Quantum Max Cut on a 4-regular graph with 13 vertices and 26 edges

On 13 qubits, hᵢⱼ = (1 − SWAPᵢⱼ)/2 projects on a singlet. Bound the top eigenvalue λ of Σ hᵢⱼ over the 26 edges 1–2, 1–3, 1–9, 1–13, 2–3, 2–4, 2–6, 3–4, 3–12, 4–5, 4–10, 5–6, 5–7, 5–8, 6–7, 6–9, 7–8, 7–13, 8–9, 8–11, 9–10, 10–11, 10–12, 11–12, 11–13, 12–13.

Bounds are rounded outwards (lower ones down, upper ones up). Percentages come from the printed bounds, and the share of λ that the matching achieves is rounded down.

Any state's score bounds λ from below. A maximum cut, {1,4,6,8,10,12,13} | {2,3,5,7,9,11}, misses 1–13, 2–3, 4–10, 5–7, 10–12, 12–13, and scores 20/2 as a product state. Singlets on the matching 1–13, 2–6, 3–12, 4–10, 5–7, 8–11 leave 1/4 on the other edges, and score 6 + 20/4 = 11.

From above, a star of d edges has Σh ≤ (d+1)/2, so the positive parts of 2⟨h⟩ − 1 form a fractional matching. Its dual, yᵢ + yⱼ ≥ 1 with y = 1/2 on every vertex, gives λ ≤ (26 + 6.5)/2 = 16.25.

Squares of Hermitian operators are nonnegative, and expand by h² = h and {hᵢⱼ, hᵢₖ} = (hᵢⱼ + hᵢₖ − hⱼₖ)/2. Images are under (1 10)(2 11)(3 12)(4 13)(5 7)(6 8).
  (5 − 2(h₁,₂ + h₁,₃ + h₁,₉ + h₁,₁₃))² = 25 − 10(h₁,₂ + h₁,₃ + h₁,₉ + h₁,₁₃) − 2(h₂,₃ + h₂,₉ + h₂,₁₃ + h₃,₉ + h₃,₁₃ + h₉,₁₃), weight 7, 2 images
  (4 − 2(h₁,₂ + h₂,₄ + h₂,₆) − h₂,₃)² = 16 − 7(h₁,₂ + h₂,₄ + h₂,₆) − 4h₂,₃ − (h₁,₃ + h₃,₄ + h₃,₆) − 2(h₁,₄ + h₁,₆ + h₄,₆), weight 10, 2 images
  (3 − (h₁,₃ + h₂,₃ + h₃,₄) − 2h₃,₁₂)² = 9 − 3(h₁,₃ + h₂,₃ + h₃,₄) − 5h₃,₁₂ − 0.5(h₁,₂ + h₁,₄ + h₂,₄) − (h₁,₁₂ + h₂,₁₂ + h₄,₁₂), weight 25, 2 images
  (10 − 5h₂,₆ − 4(h₅,₆ + h₆,₇) − 3h₆,₉)² = 100 − 47.5h₂,₆ − 40(h₅,₆ + h₆,₇) − 31.5h₆,₉ − 10(h₂,₅ + h₂,₇) − 7.5h₂,₉ − 8h₅,₇ − 6(h₅,₉ + h₇,₉), weight 4, 2 images
  (6 − 3(h₁,₉ + h₉,₁₀) − 2(h₆,₉ + h₈,₉))² = 36 − 16.5(h₁,₉ + h₉,₁₀) − 12(h₆,₉ + h₈,₉) − 3(h₁,₆ + h₁,₈ + h₆,₁₀ + h₈,₁₀) − 4.5h₁,₁₀ − 2h₆,₈, weight 11
  (9 − 3(h₁,₁₃ + h₁₁,₁₃ + h₁₂,₁₃) − 5h₇,₁₃)² = 81 − 28.5(h₁,₁₃ + h₁₁,₁₃ + h₁₂,₁₃) − 42.5h₇,₁₃ − 7.5(h₁,₇ + h₇,₁₁ + h₇,₁₂) − 4.5(h₁,₁₁ + h₁,₁₂ + h₁₁,₁₂), weight 6, 2 images
  (3 − 2(h₁,₂ + h₁,₃ + h₂,₃))² = 9 − 6(h₁,₂ + h₁,₃ + h₂,₃), weight 17, 2 images
  (3 − 2(h₅,₆ + h₅,₇ + h₆,₇))² = 9 − 6(h₅,₆ + h₅,₇ + h₆,₇), weight 16, 2 images
The weighted sum is ≥ 0, with constant 2×7×25 + 2×10×16 + 2×25×9 + 2×4×100 + 11×36 + 2×6×81 + 2×17×9 + 2×16×9 = 3882. Dropping non-edges, each coefficient of −h should reach 256:
  1–2, 10–11: 7×10 + 10×7 + 25×0.5 + 17×6 = 254.5, short by 1.5 each
  1–3, 10–12: 7×10 + 10×1 + 25×3 + 17×6 = 257
  1–9, 9–10: 7×10 + 11×16.5 = 251.5, short by 4.5 each
  1–13, 4–10: 7×10 + 6×28.5 = 241, short by 15 each
  2–3, 11–12: 7×2 + 10×4 + 25×3 + 6×4.5 + 17×6 = 258
  2–4, 11–13: 10×7 + 25×0.5 + 6×28.5 = 253.5, short by 2.5 each
  2–6, 8–11: 10×7 + 4×47.5 = 260
  3–4, 12–13: 10×1 + 25×3 + 6×28.5 = 256
  3–12: 2×25×5 = 250, short by 6
  4–5, 7–13: 6×42.5 = 255, short by 1 each
  5–6, 7–8: 4×40 + 16×6 = 256
  5–7: 2×4×8 + 2×16×6 = 256
  5–8, 6–7: 4×40 + 16×6 = 256
  6–9, 8–9: 4×31.5 + 11×12 = 258
Since h ≤ 1, λ ≤ (3882 + 55)/256 < 15.3790.

Diagonalization certifies 13.5791 ≤ λ ≤ 13.5792. Measured from the lower end, the stars are 20% off and these squares 13%. At level k of a hierarchy, a semidefinite program finds the best sum of squares of degree-k polynomials in Paulis or swaps:
  Pauli level 1 (42 moments): λ ≤ 19.7173, 45% off
  swap level 1 (1137 moments, 0.5 s): λ ≤ 14.2003, 4.6% off
  Pauli level 2 (1137 moments, 1 s): λ ≤ 13.9520, 2.7% off

Uncertified ⟨h⟩ at swap level 1 (in brackets, the top eigenstate), for one edge of each symmetry class: 0.63 (0.61) on 1–2, 0.53 (0.65) on 1–3, 0.57 (0.43) on 1–9, 0.50 (0.48) on 1–13, 0.26 (0.10) on 2–3, 0.55 (0.58) on 2–4, 0.66 (0.61) on 2–6, 0.53 (0.61) on 3–4, 0.74 (0.64) on 3–12, 0.69 (0.59) on 4–5, 0.54 (0.62) on 5–6, 0.40 (0.19) on 5–7, 0.47 (0.48) on 5–8, 0.59 (0.61) on 6–9. The relaxation puts 24.368 on the 78 pairs within {1…13}, where a total spin ≥ 1/2 allows (13 − 1)(13 + 3)/8 = 24. That constraint alone gives 14.0375, closing 26% of the gap.

By the printed squares alone, the matching achieves 11/15.3790 ≥ 71.5% of λ.